Cutting a 14-site piece of the square lattice into fragments: lower bounds in the Hubbard model

The sites, with one orbital each, lie on a square grid:

 1   2
 3   4   5
     6   7   8   9
        10  11  12
            13
            14

The 17 nearest-neighbour bonds are 1–2, 3–4–5, 6–7–8–9, 10–11–12, 13–14, 1–3, 2–4, 4–6, 5–7, 7–10, 8–11, 9–12 and 11–13. The Hamiltonian is H = −t Σ hᵢⱼ + U Σ nᵢ↑nᵢ↓, where hᵢⱼ = Σσ (c†ᵢσ cⱼσ + h.c.) hops along a bond. Here t = 1 and U = 6, so energies are in units of t.

We bound E₀, the lowest energy of this finite lattice model with 14 electrons, using interacting pieces of at most six sites.

Bounds are rounded outwards (lower ones down, upper ones up), unless marked “about”. Gaps and percentages come from the printed numbers.

From above, the best determinant found, with Sᶻ = 1, gives −5.275 and a matrix-product state of bond dimension 200 gives E₀ ≤ −6.330, with a hopping energy of −11.1. For a lower bound, put xᵢ = nᵢ − 1 and qᵢ = xᵢ²/2. Since Σxᵢ = 0, the on-site terms equal 6Σqᵢ. If H is cut into pieces, E₀ is at least the sum of their lowest eigenvalues, each taken over all electron numbers N and spins S (Anderson's bound).

Start with the squares with linking pieces. A linking piece is a bond that those rings miss, with its neighbours if that makes at most six. Each term is shared equally among those of the five pieces that contain it.

piece | how many | N, S | energy ≥
−(h₁₂ + h₁₃ + h₂₄ + h₃₄) + 6(q₁ + q₂ + q₃) + 3q₄ | 1 | 4, 0 | −1.806
−(h₄₅ + h₄₆ + h₅₇ + h₆₇) + 3(q₄ + q₇) + 6(q₅ + q₆) | 1 | 4, 0 | −1.967
−(h₇₈ + h₇,₁₀) − (1/3)h₈,₁₁ − (1/2)h₁₀,₁₁ + 3(q₇ + q₁₀) + 2(q₈ + q₁₁) | 1 | 4, 0 | −1.798
−(h₈₉ + h₉,₁₂) − (1/3)h₈,₁₁ − (1/2)h₁₁,₁₂ + 2(q₈ + q₁₁) + 6q₉ + 3q₁₂ | 1 | 4, 0 | −1.472
−(1/3)h₈,₁₁ − (1/2)(h₁₀,₁₁ + h₁₁,₁₂) − (h₁₁,₁₃ + h₁₃,₁₄) + 2(q₈ + q₁₁) + 3(q₁₀ + q₁₂) + 6(q₁₃ + q₁₄) | 1 | 6, 1 | −1.552

So E₀ ≥ −1.806 − 1.967 − 1.798 − 1.472 − 1.552 = −8.595. The pieces' ground states disagree: ⟨h₈,₁₁⟩ is 0.12 in {7, 8, 10, 11} but 0.48 in {8, 10, 11, 12, 13, 14} (the symmetry-averaged trial state has 0.47), and ⟨q₈⟩ is 0.018 in {8, 10, 11, 12, 13, 14} but 0.099 in {7, 8, 10, 11} (the trial state has 0.062). Moving a little of a term to the piece where it contributes the higher energy raises the sum.

The next table tunes the shares, then adds a free-electron piece that spans the whole graph (its minimum is −Σ|one-electron levels|), and then lets overlapping pieces trade terms Sᵢ·Sⱼ, xᵢxⱼ and longer hops that cancel in the sum. A piece that lies inside a larger one is dropped.

pieces | how many | sites in each | equal | tuned | free piece | trades | gap/hopping energy | seconds
bonds | 17 | 2 | −19.19 | −18.97 | −13.57 | −13.57 | 65% | 1.3
stars (a site and its neighbours) | 13 | 3–5 | −10.72 | −8.42 | −8.42 | −8.19 | 17% | 4.3
connected triples | 30 | 3 | −12.55 | −10.78 | −10.34 | −10.31 | 36% | 5.6
squares with linking pieces | 5 | 4–6 | −8.60 | −8.05 | −8.05 | −7.92 | 14% | 2.9
connected sets of four | 48 | 4 | −11.79 | −8.13 | −8.13 | −7.72 | 13% | 20
fused squares (joined in pairs where they share a bond) with linking pieces | 4 | 4–6 | −8.25 | −7.71 | −7.71 | −7.63 | 12% | 4.8

For the fused squares with linking pieces, the three steps remove 28%, 0% and 4% of the equal shares' gap. The connected sets of four end above the squares with linking pieces, although the latter have up to six sites. Without the free piece, the tuned bonds do worse than simply dropping U, which gives about −17.29.

Here is a whole certificate on the fused squares with linking pieces, with the shares from the column “tuned” rounded. A piece's slack is its mean in the trial state less its bound.

piece | copies | N, S | energy ≥ | slack
−(h₁₂ + h₁₃ + h₂₄ + h₃₄) + 6(q₁ + q₂ + q₃) + 3.3q₄ | 1 | 4, 0 | −1.786 | 0.332
−(h₄₅ + h₄₆ + h₅₇ + h₆₇) + 2.7q₄ + 6(q₅ + q₆) + 2q₇ | 1 | 4, 0 | −2.055 | 0.524
−(h₇₈ + h₇,₁₀ + h₈₉ + h₉,₁₂) − 0.8h₈,₁₁ − 0.6(h₁₀,₁₁ + h₁₁,₁₂) + 4q₇ + 6(q₈ + q₉) + 5.8q₁₀ + 0.6q₁₁ + 5.6q₁₂ | 1 | 6, 0 | −2.605 | 0.404
−0.2h₈,₁₁ − 0.4(h₁₀,₁₁ + h₁₁,₁₂) − (h₁₁,₁₃ + h₁₃,₁₄) + 0.2q₁₀ + 5.4q₁₁ + 0.4q₁₂ + 6(q₁₃ + q₁₄) | 1 | 6, 1 | −1.272 | 0.127

So E₀ ≥ −1.786 − 2.055 − 2.605 − 1.272 = −7.718. The slacks add up to 1.387, which is this certificate's gap up to rounding, and 38% of that lies in the piece on {4, 5, 6, 7}. The best entry in the table of all the cuts gives −7.63 ≤ E₀ ≤ −6.330.